The double occupancy of C2 in cyclopropenone from energy bounds alone

Cyclopropenone, C₃H₂O, is the planar ring C(O)–CH–CH, numbered 1 to 3 in that order, with O4 on C1. The ring atoms lie on a circle in the yz plane, with z pointing from its centre to C1 and numbers increasing from +z towards +y, and outside bonds are radial. Its bonds, and their symmetric copies, are C1–C2 = 1.44, C2–C3 = 1.35, C1–O4 = 1.20 and C–H = 1.09 Å. Ĥ is the Coulomb Hamiltonian of 4 π electrons (24 more are frozen) in 4 orbitals: π₁² π₂² of Hartree–Fock (RHF) in cc-pVDZ, and the 2 virtual π combinations closest to the STO-3G space. Its rounded integrals define a finite-basis problem, not the continuum one. Energies are in mEh, with totals counted from E(RHF) = −189.548 Eh. The Fock levels are π₁ −575 (38% on C1), π₂ −414 (42% on O4), π₃ 231 (50% each on C2 and C3) and π₄ 307 (62% on C1). Percentages are uncertified weights of orbitals on atoms and, below, of vectors in excitations i → a of the RHF determinant (only the largest are listed).

ψ is the lowest of 12 ¹A₁ states (in C₂v), and A is the double occupancy of C2, n↑n↓ in its atomic π orbital, averaged over its C₂v images. Operators are projected on these states. Atomic orbitals are the valence STO-3G functions, projected on the active orbitals and Löwdin-orthogonalized. Enclose ⟨A⟩ in ψ from the concavity of the lowest energy of Ĥ + λA, using a sharp floor under the second level and these trial states, found anew at each λ in fixed orbitals: Ritz vectors in the Hartree–Fock determinant's Krylov spaces. Bounds are rounded outwards. Widths are taken from the printed bounds; other table entries, intermediate steps and diagnostics use unrounded values.

As exceptions, the worked example's bounds on ⟨A⟩, its δ, each λ* and ratios quoted in the text come from the printed numbers. The Ritz bound U is rounded up, and Temple's L down.

The RHF value is 0.185. A's spectrum lies between A₋ = 0 and A₊ = 1. With ψ as a trial state, the lowest ¹A₁ level of Ĥ + λ(A − 0.19) obeys E₀(λ) ≤ E₀(0) + λ(⟨A⟩ − 0.19). So ⟨A⟩ is enclosed by a Ritz bound U ≥ E₀(0) and Temple's L = E − σ²/(β − E) ≤ E₀(±λ), where E and σ are a trial state's mean energy and spread. β is the second level (at λ = 0, 86% π₂ → π₄) rounded down, and is proved by an untimed Cholesky factorization after lifting the lowest state. λ is in mEh.

Krylov 2 (2 functions) has U = −34.18. At λ = 500, L = −78.225 − 79.958²/(332 + 78.225) ≈ −93.81, so ⟨A⟩ ≥ 0.19 + (−93.81 + 34.18)/500 ≈ 0.070. At λ = −200, L = −23.817 − 46.383²/(436 + 23.817) ≈ −28.50, so ⟨A⟩ ≤ 0.19 + (−34.18 + 28.50)/200 ≈ 0.162.
λ | E | σ | β | L | ⟨A⟩
−1000 | −37.99 | 73.1 | 466 | −48.60 | ≤ 0.205
−500 | −17.89 | 41.9 | 464 | −21.53 | ≤ 0.165
−200 | −23.82 | 46.4 | 436 | −28.50 | ≤ 0.162
−100 | −28.40 | 51.0 | 424 | −34.16 | ≤ 0.190
−50 | −31.14 | 53.5 | 417 | −37.55 | ≤ 0.258
0 | −34.18 | 56.1 | 410 | −41.28 | –
100 | −41.09 | 61.3 | 396 | −49.71 | ≥ 0.034
200 | −49.04 | 66.4 | 380 | −59.32 | ≥ 0.064
500 | −78.23 | 80.0 | 332 | −93.81 | ≥ 0.070
1000 | −140.05 | 97.0 | 245 | −164.50 | ≥ 0.059
2000 | −291.27 | 118 | 63 | −330.50 | ≥ 0.041

Summed over excited states, the uncertified curvature −E₀″(0) is χ = 2×0.0239²/448 (86% π₂ → π₄) + 2×0.197²/796 (63% π₂² → π₃²) + 2×0.0378²/916 (55% π₂² → π₄²) + 2×0.0713²/1075 (54% π₁² → π₃²) + … ≈ 0.000114. If the uncertainty δ = U − L(0) = 7.10 and χ stayed constant, ±λ would give a width of 2δ/λ + χλ, which is least, 0.080, at λ* = √(14.20/0.000114) ≈ 350. Of the actual 0.092, rounding aside, about 40% comes from curvature, 32% from the errors of L and the rest from the error of U.

For each trial space, trying round λ in a range set by λ*, the excitation gap and A's spread, and with the width in units of 0.0619, the distance from RHF's 0.1851 to the uncertified true 0.1232:
trial | dimension | ms each | δ | λ* | best λ tried | lower | upper | width
RHF | 1 | <0.1 | 85 | 1200 | 500, −1000 | A₋ | 0.27 | 4.4
Krylov 2 | 2 | <0.1 | 7.1 | 350 | 500, −200 | 0.070 | 0.162 | 1.5
Krylov 4 | 4 | 0.1 | 0.28 | 70 | 100, −50 | 0.114 | 0.132 | 0.29

From Krylov 2 to Krylov 4, δ shrinks 25-fold and the width 5.1-fold. The RHF value, 0.1851, is first excluded by Krylov 2, and Krylov 4 proves that correlation in this space lowers ⟨A⟩ by 0.053 to 0.072.